Quantum bond vibrations in a C₉H₇⁻ skeleton with one four-membered ring and one five-membered ring

In a Su–Schrieffer–Heeger model without Coulomb terms, 10 π electrons in all, each of spin ½, move on 9 carbon atoms, bonded along 1–2–3–4–5–6–7–8–9–6, 3–7. The one-electron matrix h has −t on each of the 10 bonds, and each t is the coordinate of its own untruncated oscillator, with the potential (t − 1)²/κ and the quantum ω. In units of an unstrained bond's hopping, κ = 0.6 and ω = 0.1. Enclose the ground energy E, counted from the free oscillators' zero-point energy.

Bounds are rounded outwards (lower ones down, upper ones up), and both terms of a bond's energy are rounded so as to lower it. The tables' gaps come from the printed numbers.

At t = 1, det(x + h) = x(x⁸ − 10x⁶ + 29x⁴ − 2x³ − 26x² + 2x + 5). The occupied Hückel levels are −2.440, −1.558, −1.103, −0.574, 0, which before rounding give −11.352. A Lewis structure that doubles 2–3, 4–5, 6–9, 7–8, at t = 1.6, gives E ≤ −4·2.6 = −10.4.

At any geometry the electrons' energy is at least −tr|X| + μ, with X = h − μ, and tr|X| ≤ tr(A + XA⁻¹X)/2 for every matrix A > 0. That is quadratic in the t's, so H lies above a set of softened harmonic oscillators. For μ = 0 and a diagonal A, each atom adds −A/2. A bond gains −ct², with c the mean of 1/A on its two atoms, and its ground energy is −c/(1 − κc) + (ω/2)(√(1 − κc) − 1).
A = 2.1, as in McClelland's bound, gives E ≥ −9·1.05 − 10(0.6667 + 0.0078) = −16.195. Better, take A = 1.5 on the one atom with one bond, 2 on the five atoms with two bonds and 2.4 on the three atoms with three bonds:
one bond of type 1–2: c = 7/12, 1 − κc = 13/20, energy −0.8975 − 0.0097
two bonds of type 2–2: c = 1/2, 1 − κc = 7/10, energy −0.7143 − 0.0082
five bonds of type 2–3: c = 11/24, 1 − κc = 29/40, energy −0.6322 − 0.0075
two bonds of type 3–3: c = 5/12, 1 − κc = 3/4, energy −0.5556 − 0.0067
So E ≥ −(1·1.5 + 5·2 + 3·2.4)/2 − 1·0.9072 − 2·0.7225 − 5·0.6397 − 2·0.5623 = −16.0253.

From above, relaxing the bonds to t = 1 + κp, with p the bond order, moves the levels to −3.21, −2.10, −1.58, −0.80, −0.27, at an elastic cost of 2.303. From the unrounded levels, that determinant gives E ≤ −13.610, and mixing in states with one phonon and one electron–hole pair gives E ≤ −13.638 (20 ms). The unrounded levels' HOMO–LUMO gap goes from 0.459 to 1.172. The tables give upper minus lower bound relative to the upper bound's gain over Hückel, here 2.286. The choice A = |X|, with μ at the Fermi level, makes the inequality exact at one geometry. At the relaxed one its diagonal is 1.46, 1.88, 2.11, 1.76, 1.84, 1.96, 1.92, 1.65, 1.64. The first two rows are worked above, and each later bound is a separate certificate with a full matrix A.
A | E ≥ | gap
a number | −16.195 | 112%
by number of bonds | −16.0253 | 104%
|X| with every t ≈ 1.34 | no bound: the oscillators are unstable | undefined
|X| at the relaxed geometry | −13.753 | 5.0%
optimized (50 ms) | −13.751 | 4.9%

At the relaxed geometry the comparison potential touches the true one and is convex, so for classical nuclei that geometry is the global minimum (to 10⁻⁶ in energy). The optimized A leaves frequencies of 0.45, 0.66, 0.69, 0.69, 0.71, 0.72, 0.78, 0.82, 0.85, 0.87 times ω. Against the determinant it loses 0.141, 1.5% of that in the potential's minimum and 98.5% in zero-point energy, while the phonon admixture gains 0.028. Uncertified:
bonds | Hückel p | relaxed t | mean t in the lower bound
1–2 | 0.90 | 1.56 | 1.55
2–3 | 0.42 | 1.22 | 1.22
3–4, 6–7 | 0.56 | 1.35 | 1.34
3–7 | 0.60 | 1.37 | 1.37
4–5 | 0.64 | 1.39 | 1.39
5–6 | 0.65 | 1.39 | 1.39
6–9 | 0.23 | 1.10 | 1.11
7–8 | 0.24 | 1.10 | 1.12
8–9 | 0.87 | 1.56 | 1.53

one change | range of relaxed t | E ≥, relaxed A | E ≥, optimized A | E ≤ | gap
ω = 0.03 | as above | −13.653 | −13.653 | −13.619 | 1.5%
ω = 0.3 | as above | −14.039 | −14.019 | −13.689 | 14%
ω = 0.5 | as above | −14.325 | −14.273 | −13.732 | 23%
ω = 1 | as above | −15.039 | −14.860 | −13.818 | 42%
κ = 0.1 | 1.02 to 1.09 | −11.756 | −11.755 | −11.727 | 7.5%
κ = 0.2 | 1.04 to 1.18 | −12.156 | −12.155 | −12.105 | 6.6%
κ = 0.3 | 1.06 to 1.27 | −12.556 | −12.554 | −12.485 | 6.1%
κ = 1.2 | 1.15 to 2.15 | unstable | −16.158 | −15.984 | 3.8%
κ = 1.5 | 1.16 to 2.45 | unstable | −17.371 | −17.171 | 3.4%